Young-diagram inequalities for an SU(4) strip with three sites, one triangle and one pentagon per cell

For each n ∈ ℤ, the sites aₙ, bₙ and cₙ have four states (colours), P swaps two sites, and

H = Σₙ [2 [P(aₙ, bₙ) + P(bₙ, cₙ) + P(aₙ, cₙ) + P(cₙ, aₙ₊₂)] + 3 P(bₙ, bₙ₊₁)].

Bound the ground-state energy per cell, e, in exact rationals.

Bounds are rounded outwards (lower ones down, upper ones up), but values after ≈ are rounded to the nearest. The gap and percentages come from the printed bounds.

Averaged over n, let x = ⟨P(aₙ, bₙ) + P(bₙ, cₙ)⟩/2, y = ⟨P(aₙ, cₙ)⟩, z = ⟨P(bₙ, bₙ₊₁)⟩ and u = ⟨P(cₙ, aₙ₊₂)⟩, so that e = 4x + 2y + 3z + 2u. A block here is two groups of sites, with one coupling inside each and one between them. The sum P(A) of all swaps in a group equals Σ(column − row) over the boxes of its Young diagram, which has at most four rows and is written by row lengths. The swaps across are P(A; B) = P(A ∪ B) − P(A) − P(B), and α⊗β → γ gives the diagrams of A, B and A ∪ B. A block's lowest level, averaged over its images under the lattice's symmetries, is a linear inequality on the means, and a linear program combines these.

Single bonds give x ≥ −1, y ≥ −1, z ≥ −1 and u ≥ −1, so e ≥ −4 − 2 − 3 − 2 = −11. Such blocks of three or four gain nothing in x, y, z and u alone.

Blocks of five sites:
- P(b₁, a₂, c₂, b₃; b₂) is least for [211]⊗[1] → [2111], at −5 + 2 = −3, so x + z ≥ −3/2 (the last optimum had −2).
Then e = x + 3(x + z) + 2y + 2u ≥ −1 − 9/2 − 2 − 2 = −19/2 = −9.5. An optimal point is x = −1, y = −1, z = −1/2, u = −1. Such blocks of six gain nothing in x, y, z and u alone.

Bring in the uncoupled p = ⟨P(aₙ, aₙ₊₂) + P(cₙ, cₙ₊₂)⟩/2, which must cancel in the end:
- P(a₁, b₁, a₃, c₃; c₁) is least for [211]⊗[1] → [2111], at −5 + 2 = −3, so x + y + u + p ≥ −3.
- 2P(a₁, a₃; c₁) − P(a₁, a₃) is least for [11]⊗[1] → [111], at 2(−3 + 1) − (−1) = −3, tied with [2]⊗[1] → [21], so 2y + 2u − p ≥ −3.
Then e = (1/3)x + (2/3)(x + y + u + p) + 3(x + z) + (2/3)(2y + 2u − p) ≥ −1/3 − 2 − 9/2 − 2 = −53/6 ≈ −8.8333. An optimal point is x = −1, y = −1, z = −1/2, u = −2/3, p = −1/3.

Bring in the uncoupled q = ⟨P(bₙ, aₙ₊₂) + P(cₙ, bₙ₊₂)⟩/2 and r = ⟨P(bₙ, bₙ₊₂)⟩, which must cancel in the end:
- 3P(a₁, b₁, a₃; c₁) − P(a₁, b₁, a₃) is least for [111]⊗[1] → [1111], at 3(−6 + 3) − (−3) = −6, tied with [21]⊗[1] → [211] and [3]⊗[1] → [31], so 2x + 3y + 3u − p − q ≥ −6.
- P(a₁, b₁, b₃, c₃; c₁, a₃) is least for [211]⊗[2] → [2211], at −5 + 2 − 1 = −4, tied with [22]⊗[11] → [2211], [22]⊗[2] → [222] and [31]⊗[11] → [3111], so x + y + p + q ≥ −2.
- P(b₁, a₂, c₂, b₃, a₄; b₂) is least for [221]⊗[1] → [2211], at −5 + 2 = −3, tied with [311]⊗[1] → [3111], so 2x + 2z + q ≥ −3.
- 2P(a₁, c₁, b₃; b₁, a₃) − P(b₁, a₃) is least for [111]⊗[2] → [2111], at 2(−5 + 3 − 1) − 1 = −7, tied with [21]⊗[11] → [2111] and [21]⊗[2] → [221], so 6x + 2u + 2p − q + 2r ≥ −7.
- 2P(b₁, b₃; b₂) − P(b₁, b₃) is least for [11]⊗[1] → [111], at 2(−3 + 1) − (−1) = −3, tied with [2]⊗[1] → [21], so 4z − r ≥ −3.
Then e = (1/2)(2x + 3y + 3u − p − q) + (3/10)(x + y + p + q) + (11/10)(x + z) + (7/20)(2x + 2z + q) + (3/20)(6x + 2u + 2p − q + 2r) + (1/10)(2y + 2u − p) + (3/10)(4z − r) ≥ −3 − 3/5 − 33/20 − 21/20 − 21/20 − 3/10 − 9/10 = −171/20 = −8.55. An optimal point is x = −13/20, y = −19/20, z = −17/20, u = −3/4, p = −2/5, q = 0, r = −2/5.

All two-group blocks of up to six among nine consecutive sites (ordered a₁, b₁, c₁, a₂, …), with 16 unknowns, give e ≥ −338/41 ≈ −8.2439 from 10 inequalities, a separate certificate that is not printed. The uncoupled p, q and r were picked with hindsight, by trying subsets of the means in this program's certificate.

From above, take products of antisymmetrized blocks. A swap is −1 inside one, and between blocks its mean is the chance of equal colours. Periods of 1, 2, 3 and 4 cells were searched.
- Single sites, repeated every two cells: give colour 1 to a₁, a₂, colour 2 to b₁, c₂ and colour 3 to c₁, b₂. Then x = 0, y = 0, z = 0 and u = 0, so e ≤ 0.
- Pairs, repeated every four cells: antisymmetrize a₁c₁ in colours {1, 2}, b₁b₂ in colours {3, 4}, a₂c₂ in colours {1, 2}, a₃c₃ in colours {3, 4}, b₃b₄ in colours {1, 2} and a₄c₄ in colours {3, 4}. Then x = 0, y = −1, z = (−2×1 + 2×0)/4 = −1/2 and u = 0, so e ≤ −7/2 = −3.5.
- Up to four sites, repeated every three cells: antisymmetrize a₁b₁c₁ in colours {1, 2, 3}, a₂b₂c₂ in colours {1, 2, 4} and a₃b₃c₃ in colours {1, 3, 4}. Then x = −1, y = −1, z = 2/9 and u = 2/9, so e ≤ −44/9 ≈ −4.8889.

Numerically, weighted clusters of 8 sites certify e ≥ −8.137 (0.9 s for the best cluster tried), and a matrix-product state of bond dimension 32 certifies e ≤ −6.221 (15 s). The gap between the rational bounds −338/41 (from all two-group blocks) and −44/9 is 3.36, about 37% of the best upper bound's depth below the infinite-temperature energy of 2.75.

The matrix-product state has x = −0.808, y = −0.927, z = −0.319, u = −0.089, p = 0.130, q = 0.257 and r = 0.268 (uncertified).

With coupling J on the x, y and u bonds, e = 2Jx + Jy + 3z + Ju. Leaving out the uncoupled pairs, the inequalities above give:

J | optimal x, y, z, u | e ≥
0 to 3/2 | −1/2, −1, −1, −1 | −3 − 3J
3/2 to 12 | −1, −1, −1/2, −1 | −3/2 − 4J